13 repelling beads joined by 20 springs

Classical beads a to m move in three dimensions. Each of the springs ab, ag, aj, al, bc, bd, bf, de, dj, dl, ef, ei, em, fg, fl, gh, gi, ij, il, jk has the energy r²/2, and each of the 78 pairs of beads adds 1/r², r being their distance. Springs can cross. Enclose the lowest energy E₀.

Bounds are rounded outwards (lower ones down, upper ones up), the best c down, and energies in other dimensions up. Unless stated otherwise, gaps come from the printed bounds, and shares of the gap are rounded so that they add up.

For any w > 0, 1/r² ≥ m(w) − wr²/2 with m = √(2w), and equality at w = 2/r⁴. Giving each pair a weight w leaves Σ m(w) plus a quadratic form in the positions, with the matrix Ω = L − L(w), where L is the springs' graph Laplacian and L(w) that of the weights. So Ω ⪰ 0 proves E₀ ≥ Σ m(w).

Equal weights. The degrees are 4, 4, 1, 4, 4, 4, 4, 1, 4, 4, 1, 4, 1, and det(λ − L) = λ(λ³ − 9λ² + 22λ − 11)³(λ³ − 13λ² + 46λ − 39). Its lowest nonzero root, 0.6699, must cover the eigenvalue 13w of L(w), so w = 0.05153 (rounded down) and E₀ ≥ 25.04.

Paths. There are 20, 28, 20, 10 pairs at graph distances D = 1, 2, 3, 4. Try w = c/D⁴. By Cauchy–Schwarz a pair's r² is at most D times the sum of r² along a shortest path, so it loads each spring there by c/D³, shared equally among such paths. The loads, divided by c, are
bc em gh jk: 1 + 3/8 + 4/27 + 4/64 = 1.5856
ab ag aj bd bf de dj ef ei fg gi ij: 1 + 3/8 + (28/9)/27 + (16/9)/64 = 1.518
al dl fl il: 1 + 2/8 + (5/3)/27 + (2/3)/64 = 1.3221
Loads up to 1 keep Ω ⪰ 0, so c ≈ 0.6307. The unrounded c gives m ≈ 1.1231, 0.2808, 0.1248, 0.0702 and E₀ ≥ 33.52. Testing Ω directly allows c = 0.7143, for 35.67.

Free weights. E is convex in the Gram matrix of the beads, so its minimum in 12 dimensions is easy to find, and its unrounded distances give the best w, here rounded down.
pairs | D | r | w | m | r in 3D
ab ag aj bd bf de dj ef ei fg gi ij | 1 | 1.428 | 0.48 | 0.9798 | 1.50
al dl fl il | 1 | 1.314 | 0.67 | 1.1576 | 1.13
bc em gh jk | 1 | 1.377 | 0.556 | 1.0545 | 1.37
ac ah ak cd cf dk dm fh fm hi ik im | 2 | 2.612 | 0.0429 | 0.2929 | 2.64
ad af ai df di fi | 2 | 1.679 | 0.251 | 0.7085 | 1.85
be bg bj eg ej gj | 2 | 2.233 | 0.0804 | 0.4010 | 2.33
bl el gl jl | 2 | 1.719 | 0.229 | 0.6768 | 1.42
ae bi dg fj | 3 | 2.406 | 0.0596 | 0.3453 | 2.56
bh bk bm ce cg cj eh ek gk gm hj jm | 3 | 3.440 | 0.0142 | 0.1685 | 3.54
cl hl kl lm | 3 | 3.009 | 0.0243 | 0.2205 | 2.80
am ci dh fk | 4 | 3.780 | 0.00979 | 0.1399 | 3.93
ch ck cm hk hm km | 4 | 4.449 | 0.0051 | 0.1010 | 4.57
Ω has the diagonal 0.939, 1.432, 0.223, 0.939, 1.432, 0.939, 1.432, 0.223, 0.939, 1.432, 0.223, 0.307, 0.223, and exact elimination finds only the positive pivots 0.939, 1.14, 0.07, 0.569, 1.08, 0.313, 0.524, 0.02, 0.03, 0.09, 0.001, 0.001. So E₀ ≥ 38.93. Weights of 14 digits (0.02 s) give 38.96, and with the best of 150 descents in 3D,
38.96 ≤ E₀ ≤ 39.54.

Relative to the upper bound, the gap is 37% with equal weights, 15% with paths, 9.8% with the best c and 1.5% with free weights. The relaxed optimum spans 4 dimensions (numerically), with Σx² = 13.8, 13.8, 13.8, 1.43 along its principal axes. The trial has Σx² = 14.9, 14.9, 14.9. Of the gap, from unrounded values, 1.0% is the quadratic form Ω, and the tangents lose 99.0%, led by the rows of al (35.8%), bl (33.8%) and ad (14.3%). The best energies found in 1D (78.64) and in 2D (44.37) obey the same bound.